Temple's inequality for a cosh-type well in four-dimensional hyperbolic space

(a) A particle in four-dimensional hyperbolic space of curvature −1 has H = −∇² + V with V = 2 cosh²r (ħ²/2m = 1), where r is the distance from a fixed point. E₀ is its lowest energy. Enclose E₀ from the mean and variance of H in simple states, with a proved bound on the next level.
(b) As in (a), with V = 4 cosh²r.
(c) As in (a), with V = 9 cosh²r.

Bounds are rounded outwards (lower ones down, upper ones up), and energy variances are rounded up. Gaps and percentages come from the rounded numbers as printed.

(a) The ground state has no node, so work among radial states. Here ∇²ψ = ψ″ + 3ψ′ coth r, with weight sinh³r. Put y = sech²r ∈ (0, 1], so that y′ = −2y tanh r, tanh²r = 1 − y and V = 2/y.

Let E₁ be the next level in this sector. The Pöschl–Teller potential V₀ = −30y has levels eₙ = 9/4 − (7/2 − 2n)² for n < 7/4, and a continuum from 9/4. Since
  y(V − V₀ − 46/3) = 2 − 46y/3 + 30y² = 30(y − 23/90)² + 11/270 ≥ 0
min–max gives E₁ ≥ 46/3.

If E₁ ≥ ρ, then (H − E₀)(H − ρ) ≥ 0, so a state of mean energy η < ρ and variance σ² gives Temple's bounds η − σ²/(ρ − η) ≤ E₀ ≤ η. Take ρ = 46/3.

For ψ = φ = (sech r)^(9/2), (H + 27/4)ψ = (2/y + 99y/4)φ. Averaging over the normalized φ², ⟨yⁿ⁺¹⟩/⟨yⁿ⟩ = (n + 3)/(n + 5), so ⟨1/y²⟩ = 6, ⟨1/y⟩ = 2, ⟨y⟩ = 3/5 and ⟨y²⟩ = 2/5. Then
  (ψ, (H + 27/4)ψ) = ⟨2/y + 99y/4⟩ = 4 + 297/20 = 377/20
  ‖(H + 27/4)ψ‖² = ⟨4/y² + 99 + 9801y²/16⟩ = 24 + 99 + 9801/40 = 14721/40
so η = −27/4 + 377/20 = 121/10 and σ² = 14721/40 − (377/20)² = 5081/400. Thus E₀ ≥ 121/10 − (5081/400)/(46/3 − 121/10) = 6341/776 > 8.17.

For ψ = (1 − y/2)φ with φ = (sech r)^(9/2), (H − 12)ψ = (2/y − 79/4 + 337y/8 − 195y²/8)φ. With ⟨y³⟩ = 2/7 and ⟨y⁴⟩ = 3/14 as well,
  ‖ψ‖² = ⟨1 − y + y²/4⟩ = 1 − 3/5 + 1/10 = 1/2
  (ψ, (H − 12)ψ) = ⟨2/y − 83/4 + 52y − 727y²/16 + 195y³/16⟩ = 4 − 83/4 + 156/5 − 727/40 + 195/56 = −17/70
  ‖(H − 12)ψ‖² = ⟨4/y² − 79/y + 8937/16 − 28183y/16 + 175189y²/64 − 65715y³/32 + 38025y⁴/64⟩ = 24 − 158 + 8937/16 − 84549/80 + 175189/160 − 65715/112 + 114075/896 = 14363/4480
so η = 12 + (−17/70)/(1/2) = 403/35 and σ² = (14363/4480)/(1/2) − (17/35)² < 6.18. Thus E₀ ≥ 403/35 − 6.18/(46/3 − 403/35) > 9.89.

So 9.89 ≤ E₀ ≤ 11.52, a gap of 18% of the zero-point energy (9.28). Numerically (uncertified) E₀ ≈ 11.278. On the same scale the lower bounds 8.17 and 9.89 miss it by 33% and 15%, and the upper bounds 12.10 and 11.52 by 8.9% and 2.6%. By Eckart's inequality the last state has a squared overlap of at least (ρ − η)/(ρ − E₀) ≥ (401/105)/(46/3 − 9.89) ≥ 0.7 with the true one.

(b) Put y = sech²r ∈ (0, 1], so that y′ = −2y tanh r, tanh²r = 1 − y and V = 4/y.

The Pöschl–Teller potential V₀ = −42y has levels eₙ = 9/4 − (9/2 − 2n)² for n < 9/4, and a continuum from 9/4. Since
  y(V − V₀ − 207/8) = 4 − 207y/8 + 42y² = 42(y − 69/224)² + 53/3584 ≥ 0
min–max gives E₁ ≥ −4 + 207/8 = 175/8.

Take ρ = 175/8.

For ψ = φ = sech⁵r, (H + 10)ψ = (4/y + 30y)φ. Averaging over the normalized φ², ⟨yⁿ⁺¹⟩/⟨yⁿ⟩ = (2n + 7)/(2n + 11), so ⟨1/y²⟩ = 21/5, ⟨1/y⟩ = 9/5, ⟨y⟩ = 7/11 and ⟨y²⟩ = 63/143. Then
  (ψ, (H + 10)ψ) = ⟨4/y + 30y⟩ = 36/5 + 210/11 = 1446/55
  ‖(H + 10)ψ‖² = ⟨16/y² + 240 + 900y²⟩ = 336/5 + 240 + 56700/143 = 503148/715
so η = −10 + 1446/55 = 896/55 and σ² = 503148/715 − (1446/55)² < 12.5. Thus E₀ ≥ 896/55 − 12.5/(175/8 − 896/55) > 14.05.

So 14.05 ≤ E₀ ≤ 16.30, a gap of 19% of the zero-point energy (11.7). Numerically (uncertified) E₀ ≈ 15.694. On the same scale the lower bound misses it by 14%, and the upper by 5.2%. By Eckart's inequality this state has a squared overlap of at least (ρ − η)/(ρ − E₀) ≥ (2457/440)/(175/8 − 14.05) ≥ 0.71 with the true one.

(c) Put y = sech²r ∈ (0, 1], so that y′ = −2y tanh r, tanh²r = 1 − y and V = 9/y.

The Pöschl–Teller potential V₀ = −56y has levels eₙ = 9/4 − (11/2 − 2n)² for n < 11/4, and a continuum from 9/4. Since
  y(V − V₀ − 224/5) = 9 − 224y/5 + 56y² = 56(y − 2/5)² + 1/25 ≥ 0
min–max gives E₁ ≥ −10 + 224/5 = 174/5.

Take ρ = 174/5.

For ψ = φ = sech⁶r, (H + 18)ψ = (9/y + 42y)φ. Averaging over the normalized φ², ⟨yⁿ⁺¹⟩/⟨yⁿ⟩ = (2n + 9)/(2n + 13), so ⟨1/y²⟩ = 99/35, ⟨1/y⟩ = 11/7, ⟨y⟩ = 9/13 and ⟨y²⟩ = 33/65. Then
  (ψ, (H + 18)ψ) = ⟨9/y + 42y⟩ = 99/7 + 378/13 = 3933/91
  ‖(H + 18)ψ‖² = ⟨81/y² + 756 + 1764y²⟩ = 8019/35 + 756 + 58212/65 = 855711/455
so η = −18 + 3933/91 = 2295/91 and σ² = 855711/455 − (3933/91)² < 12.8. Thus E₀ ≥ 2295/91 − 12.8/(174/5 − 2295/91) > 23.88.

So 23.88 ≤ E₀ ≤ 25.22, a gap of 8.5% of the zero-point energy (15.8). Numerically (uncertified) E₀ ≈ 24.769. On the same scale the lower bound misses it by 5.6%, and the upper by 2.9%. By Eckart's inequality this state has a squared overlap of at least (ρ − η)/(ρ − E₀) ≥ (4359/455)/(174/5 − 23.88) ≥ 0.87 with the true one.